Umbrella motion of the difluoromethyl anion

Let x measure the pyramidal distortion at C in the difluoromethyl anion (SMILES F[CH-]F), as mass-weighted distance from planarity along a relaxed path, in units of 1.5 √u Å. In cm⁻¹, on the whole line,

H = −7.49 d²/dx² + V, V = −45260x² + 31070x⁴.

V was fitted to CCSD(T)/def2-TZVPPD energies for |x| ≤ 1.0 (rms error 800 cm⁻¹); the rounded numbers define H. Bound the lowest even and odd levels, E₀ and E₁, and their difference δ. All claims are about this model, not about experiment.

Bounds, including derived ones and any figure marked "at most", are rounded outwards (lower ones down, upper ones up). Ratios and the percentage come from the printed numbers.

V has minima of −16482.7 at x = ±0.853, with harmonic quantum 1647. A tangent to V as a function of x² is an oscillator that lies under it:

V ≈ −16485.2 + 3.3974x² + 31070(x² − 0.72841)².

Dropping the last term gives E₀ ≥ −16481, from −16485.2 + √(7.49·3.3974). That falls short of the best upper bound below by 99.8% of the zero-point energy, 818.2. The tangent at x² = 0.7289 gives E₁ ≥ −16460, from −16507.3 + 3√(7.49·33.846).

Bazley and Fox keep part of what was dropped: R² ≥ RPR for any projector P. For that take

V = −37594.7 + 23094x² + 31070(x² − 1.1)².

Its oscillator has states |n⟩ at −37594.7 + 415.902(2n + 1), and R = x² − 1.1 has ⟨n|R|n⟩ = 0.009005(2n + 1) − 1.1 and ⟨n + 2|R|n⟩ = 0.009005√((n + 1)(n + 2)). The rest of V is 31070R². With P on the first N states of a given parity, only finitely many levels move. For N = 1, R|0⟩ = −1.091|0⟩ + 0.01273|2⟩, so the even block is

[−197, −432; −432, −35510],

with lowest eigenvalue at least −35516; the first unmoved even level is −33850. The smaller of the two bounds E₀, and is still below the tangent bound. Upper ends in the table are Ritz values in the same N + 1 states.

The width, and δ, are taken from the bounds on E₀ and E₁ before rounding.

N | E₀ | width of E₀ | δ | time
1 | [−35516, −1465] | 34000 | ≤ 34000 | 9 ms
9 | [−22285, −13862] | 8400 | ≤ 8100 | 20 ms
18 | [−15664.520, −15664.490] | 0.030 | ≤ 0.030 | 30 ms
27 | [−15664.49295, −15664.49294] | 1.3×10⁻⁸ | ≤ 1.2×10⁻⁸ | 40 ms
36 | [−15664.49295, −15664.49294] | 3.2×10⁻¹⁴ | ≤ 2.8×10⁻¹⁴ | 60 ms
45 | [−15664.49295, −15664.49294] | 3.1×10⁻²⁰ | [2.04×10⁻¹⁹, 2.42×10⁻¹⁹] | 80 ms
54 | [−15664.49295, −15664.49294] | 1.4×10⁻²⁶ | [2.14176×10⁻¹⁹, 2.14177×10⁻¹⁹] | 100 ms

The two brackets separate at N = 45. At N = 18 the lower bound on E₀ is off by at most 0.028 and the upper one by at most 0.0030. The last row also gives E₂ in [−14049.562, −14049.561] and E₃ in [−14049.562, −14049.561]. Since E₀ < V(0) = 0, the ground state of the difluoromethyl anion dips at planarity; the higher eigenvalues of the last row's matrices show that exactly 24 levels lie below the barrier. The splitting is 6.4208×10⁻⁹ to 6.4209×10⁻⁹ Hz. The semiclassical estimate 1647·exp(−49.293)/√(eπ) = 2.20×10⁻¹⁹, with the barrier integral at the harmonic level, is 1.03 times δ.

With the same V and other masses, and R chosen afresh for each:

change | kinetic coefficient | N | E₀ | δ | lower end/2.14176×10⁻¹⁹
D for H throughout | 5.34 | 65 | [−15791.2, −15791.1] | [1.0524×10⁻²³, 1.0525×10⁻²³] | 4.91×10⁻⁵
T for H throughout | 4.5 | 78 | [−15847.6, −15847.5] | [3.5579×10⁻²⁶, 3.5580×10⁻²⁶] | 1.66×10⁻⁷

Gaps and ratios use the printed bounds unless stated. Intermediate decimals and uncertified values are each rounded from full precision. The final bounds are the row N = 54, and the worked block is the row N = 1.